Certifying the spin gap of a C₁₂H₁₂ hydrocarbon with one hexagon in the Pariser–Parr–Pople model

The molecule is C₁₂H₁₂, with the SMILES C=CC1=CC(=C)C(C=C)=CC1=C. Its 12 carbons, numbered in that order, have one π orbital each, and the 12 bonds are 1–2–3–4–5–6, 7–8–9, 10–11–12, 3–11, 5–7 and 7–10. The Hamiltonian is H = −Σ tᵢⱼhᵢⱼ + U Σ nᵢ↑nᵢ↓ + Σ Vᵢⱼ(nᵢ − 1)(nⱼ − 1), where hᵢⱼ = Σσ (c†ᵢσ cⱼσ + h.c.) hops along a bond. The hopping tᵢⱼ is 2.2 eV on 2–3, 3–11, 4–5, 5–7, 7–8 and 10–11, and 2.6 eV on the other bonds, with U = 11.26 eV. The geometry is idealized as flat, with bonds of 1.4 Å, regular rings, radial bonds from the rings and 120° angles in the chains; 1–2–3–11 and 5–7–8–9 are trans. The last sum has each pair of atoms once. At r Å apart, Vᵢⱼ is Ohno's form U/√(1 + (Ur/14.4)²) rounded to 0.01 eV, which at the shortest distances gives 7.59 eV at 1.40 Å, 5.25 eV at 2.425 Å and 4.68 eV at 2.80 Å.

For 12 π electrons in this finite lattice model, E(S) is the lowest energy with total spin S. Which spin lies lowest, and by how much?

Bounds are rounded outwards (lower ones down, upper ones up). Gaps and percentages come from the rounded numbers.

The Hückel levels are ±5.48686, ±4.11198, ±3.35288, ±2.78568, ±1.68017 and ±0.87250 eV, so 12 free electrons close a shell below a gap of 1.74500 eV. Atom by atom, the frontier orbitals are (0.23, 0.08, −0.24, −0.29, 0.17, 0.51, −0.24, 0.08, 0.23, −0.29, 0.17, 0.51) at −0.87250 eV and (0.23, −0.08, −0.24, 0.29, 0.17, −0.51, 0.24, 0.08, −0.23, −0.29, −0.17, 0.51) at 0.87250 eV. Atoms 1, 3, 5, 8, 10 and 12 form one sublattice, against six in the other, so Ovchinnikov's rule suggests S = 0. The table has the first four of the seven possible spins.

S | multiplets | free electrons | E(S) ≤ (Lanczos vector)
0 | 226,512 | −36.58 | −26.337
1 | 382,239 | −34.84 | −24.913
2 | 196,625 | −31.47 | −22.154
3 | 44,044 | −25.90 | −18.101

The trial states suggest Δ = E(1) − E(0) ≈ 1.424 eV, but a positive lower bound on Δ needs a lower bound on E(1) above −26.337 eV. We minimize ⟨H⟩ over moments for which ⟨A†B⟩ is a positive semidefinite matrix, and verify the dual solution in interval arithmetic. The sector enters as ⟨A†Z⟩ = 0 for Z = Σnᵢ − 12 and the total Sᶻ − S and S⁺, which annihilate a multiplet's top state. Moments are averaged over particle–hole conjugation and the symmetry (1↔9, 2↔8, 3↔7, 4↔10, 5↔11, 6↔12). Rung 0 draws A and B from 1, cᵢσ, nᵢ, nᵢ↑nᵢ↓, cᵢ↑cᵢ↓ and the spins Sᵢ, and each later rung adds a family, all together with adjoints, spin-rotated images and i ↔ j.

rung | added | moments | seconds | E(0) ≥ | E(1) ≥ | Δ ≥ | Δ ≤
0 | – | 171 and 294 | 0.2 | −36.581 | −34.836 | −8.499 | 11.668
1 | nᵢ↓cᵢ↑ on the 12 atoms | 222 and 396 | 0.3 | −30.803 | −29.752 | −3.415 | 5.890
2 | c†ᵢσ cⱼσ′ and cᵢσ cⱼσ′ on the 12 bonds | 474 and 980 | 1.5 | −27.682 | −26.452 | −0.115 | 2.769
3 | Sᶻᵢcⱼ↑ + S⁻ᵢcⱼ↓ on the 12 bonds | 650 and 1326 | 2.6 | −27.200 | −26.024 | 0.313 | 2.287
4 | nᵢcⱼ↑ on the 12 bonds | 926 and 1880 | 7.3 | −26.934 | −25.724 | 0.613 | 2.021
5 | c†ⱼ↓cᵢ↑cᵢ↓ on the 12 bonds | 1302 and 2634 | 17 | −26.831 | −25.587 | 0.750 | 1.918

Rung 3 is the first to prove Δ > 0, and the last bracket is 82% as wide as the expected gap. For the other spins, rung 2 without the condition on S⁺ gives E(S) ≥ −23.656 eV for all S ≥ 2. So the ground state is a singlet, as the sublattice count suggested, and these bounds put every other spin at least 0.750 eV higher. The differences of each rung's two lower bounds, 1.051, 1.230, 1.176, 1.210 and 1.244 eV from rung 1 on, are only estimates. At rung 4, a rotation-invariant mixture with only ⟨S²⟩ ≥ 2 has 926 moments and gives E(1) ≥ −26.907 eV, a loss of 1.183 eV. Keeping Sᶻ = 1 but dropping the condition on S⁺ gives −25.725 eV, a loss of 0.001 eV.

Some uncertified moments at rung 5, beside the symmetry-averaged trial states', are:

moment | S = 0, optimum | S = 0, trial | S = 1, optimum | S = 1, trial
⟨Sᶻ₁⟩ | 0.000 | 0.000 | 0.066 | 0.047
⟨Sᶻ₂⟩ | 0.000 | 0.000 | −0.006 | −0.014
⟨Sᶻ₃⟩ | 0.000 | 0.000 | 0.064 | 0.065
⟨Sᶻ₄⟩ | 0.000 | 0.000 | 0.089 | 0.081
⟨Sᶻ₅⟩ | 0.000 | 0.000 | −0.002 | −0.008
⟨Sᶻ₆⟩ | 0.000 | 0.000 | 0.289 | 0.329
⟨h₁₂⟩ | 1.752 | 1.781 | 1.668 | 1.745
⟨h₂₃⟩ | 0.683 | 0.633 | 0.770 | 0.679
⟨h₃₄⟩ | 1.511 | 1.579 | 1.222 | 1.240
⟨h₃,₁₁⟩ | 0.725 | 0.650 | 0.915 | 0.945
⟨h₄₅⟩ | 0.811 | 0.712 | 1.032 | 1.041
⟨h₅₆⟩ | 1.523 | 1.613 | 1.152 | 1.091
electrons per orbital at −1.68017 | 1.903 | 1.916 | 1.808 | 1.867
electrons per orbital at −0.87250 | 1.741 | 1.810 | 1.130 | 1.089
electrons per orbital at 0.87250 | 0.259 | 0.190 | 0.870 | 0.911
electrons per orbital at 1.68017 | 0.097 | 0.084 | 0.192 | 0.133